Anticommutation bounds for Ising bonds with mixed axes in a field on a three-bladed propeller of triangles

With Pauli matrices X, Y, Z on 7 sites, H is the sum of
−XᵢXⱼ on i–j = 1–3, 1–4, 1–5, 1–6, 1–7, 6–7
−3ZᵢZⱼ on i–j = 1–2, 2–3, 4–5
−Zᵢ on every site
Bound its lowest eigenvalue E₀.

Bounds, including those on the stars' eigenvalues, are rounded outwards (lower ones down, upper ones up). Percentages come from the printed bounds.

The 16 terms alone give E₀ ≥ −13×1 − 3×3 = −22. If strings P anticommute in pairs, (Σ cP)² = Σ c². Split H into such groups, and add up their minima:
  −X₁X₃ − 3Z₂Z₃ ≥ −√10
  −X₁X₄ − Z₄ ≥ −√2
  −X₁X₅ − 3Z₄Z₅ ≥ −√10
  −X₁X₆ − Z₆ ≥ −√2
  −X₁X₇ − 3Z₁Z₂ ≥ −√10
  −X₆X₇ − Z₇ ≥ −√2
  the 4 terms left, one by one, ≥ −4
So E₀ ≥ −3×√10 − 3×√2 − 4×1 ≥ −17.730.

Halving some terms between two groups does better:
  −0.5X₁X₃ − 3Z₂Z₃ ≥ −√9.25
  −0.5X₁X₃ − Z₃ ≥ −√1.25
  −0.5X₁X₄ − 1.5Z₄Z₅ ≥ −√2.5
  −0.5X₁X₄ − Z₄ ≥ −√1.25
  −0.5X₁X₅ − 1.5Z₄Z₅ ≥ −√2.5
  −0.5X₁X₅ − Z₅ ≥ −√1.25
  −0.5X₁X₆ − 1.5Z₁Z₂ ≥ −√2.5
  −0.5X₁X₆ − Z₁ ≥ −√1.25
  −X₁X₇ − 1.5Z₁Z₂ ≥ −√3.25
  −0.5X₆X₇ − Z₆ ≥ −√1.25
  −0.5X₆X₇ − Z₇ ≥ −√1.25
  −Z₂ ≥ −1
So E₀ ≥ −√9.25 − 6×√1.25 − 3×√2.5 − √3.25 − 1 ≥ −17.296.

Or split H into stars, each with the field on a site and half of each of its bonds. Their lowest eigenvalues are at least −3.536 for {1}, −4 for {2}, −2.55 for {3,4,5} and −1.415 for {6,7}, so E₀ ≥ −18.016.

From above, take a stabilizer state with Z₁ = Z₂ = Z₃ = Z₄ = Z₅ = Z₆ = Z₇ = +1. Then Z₁Z₂ = Z₁·Z₂ = +1, Z₂Z₃ = Z₂·Z₃ = +1 and Z₄Z₅ = Z₄·Z₅ = +1. The other 6 terms average 0, as each anticommutes with one of these (X₁X₃ with Z₁, X₁X₄ with Z₁, X₁X₅ with Z₁, X₁X₆ with Z₁, X₁X₇ with Z₁, X₆X₇ with Z₆). So E₀ ≤ −3×3 − 7×1 = −16.

Diagonalization certifies −16.75506 ≤ E₀ ≤ −16.75505. Relative to that upper bound, the groups are 3.2% off, the stars 7.5% and the stabilizer state 4.5%. A moment bound minimizes ⟨H⟩ requiring only ⟨O†O⟩ ≥ 0, for O in the span of 1 and:
  the 21 single Paulis (33 moments after symmetry): E₀ ≥ −17.755, 6.0% off
  the 16 terms, knowing only which anticommute (Lovász): E₀ ≥ −17.217, 2.8% off
  the terms, with their true products (60 moments): E₀ ≥ −16.980, 1.3% off
  + all strings on a site or bond (211 moments): E₀ ≥ −16.75519, <0.001% off
  + products of touching terms (239 moments): E₀ ≥ −16.75507, <0.001% off
  + products of any two terms (422 moments, 0.6 s): E₀ ≥ −16.75506, <0.001% off

Uncertified means of each type of term:
term | Lovász | last relaxation | a ground state
XX | 0.388 | 0.269 | 0.269
ZZ | 0.931 | 0.959 | 0.959
Z | 0.930 | 0.931 | 0.931